Exactly solvable pieces for the mixed-spin (1, 3/2) Heisenberg model on the two-sublattice diamond lattice

Spins 1 (A sites) and 3/2 (B sites) sit on the infinite diamond lattice. Its 3D cell has two sites (A, B), and B(1,0,0) is B shifted by (1,0,0) cells. Each cell's four bonds are equivalent, with J = 1: A–B, A–B(1,0,0), A–B(0,1,0), A–B(0,0,−1).
H = Σ J Sᵢ·Sⱼ counts each bond once, with ħ = 1. Bound the ground-state energy per site, e.

Decimal bounds are rounded outwards (lower ones down, upper ones up). Gaps and percentages come from the printed numbers.

Let c be the mean of ⟨S·S⟩ over the bonds. There are 2 bonds per site, so e = 2c. An operator inequality on a small piece, averaged over its symmetry copies, constrains c in any state. Minimizing e under such constraints gives a lower bound. A piece's sites are numbered as listed, and a sum of spins shares its letter with its quantum number.

Single bonds allow −5/2 ≤ c ≤ 3/2 for spins 1 and 3/2, so e ≥ −5, with the optimum c = −5/2.

Stars.
(a) On the four-arm star {A, B, B(1,0,0), B(0,1,0), B(0,0,−1)}, K = S₂+S₃+S₄+S₅ and T = S₁+K give S₁·K = (1/2)T(T+1) − (1/2)K(K+1) − 1, with minimum −7 at (K, T) = (6, 5) (next −6 at (5, 4), then −5 at (4, 3)). Its four bonds give 4c ≥ −7, which the last optimum's −10 violates.
By (a), e = (1/2)(4c) ≥ −7/2, now at c = −7/4.

Trial states give upper bounds.
Put B down and A up in every cell. Then 4 of 4 bonds are antiparallel, so c = −3/2 and e ≤ −3.
On each antiparallel bond, with i up and j down, now apply exp(−2iθ SˣᵢSʸⱼ), and write s = sin θ, u = cos θ. These gates commute, and a partner of spin S shortens a site's mean spin by u^(2S). Summing 2S over a site's partners gives m = 12 (A) and 8 (B). With g = uᵐ⁻¹, a gated bond's ⟨S·S⟩ is multiplied by gᵢgⱼ + s(gᵢ + gⱼ):
  c = −(3/2)u¹⁸ − (3/2)su⁷ − (3/2)su¹¹
At s = 0.1, c ≈ −1.6570 and e ≤ −3.3140.

Each row keeps the pieces above it, except in the last column. Gaps run from the exact fractions above to the −3.3140 of the gated state, relative to its magnitude.
pieces added | inequalities kept for these pieces (the strongest for each left side) | e ≥ | gap | e ≥ from these and single bonds
single bonds | 2 | −5.0000 | 51% | −5.0000
stars | 1 | −3.5000 | 5.6% | −3.5000

So −3.5000 ≤ e ≤ −3.3140.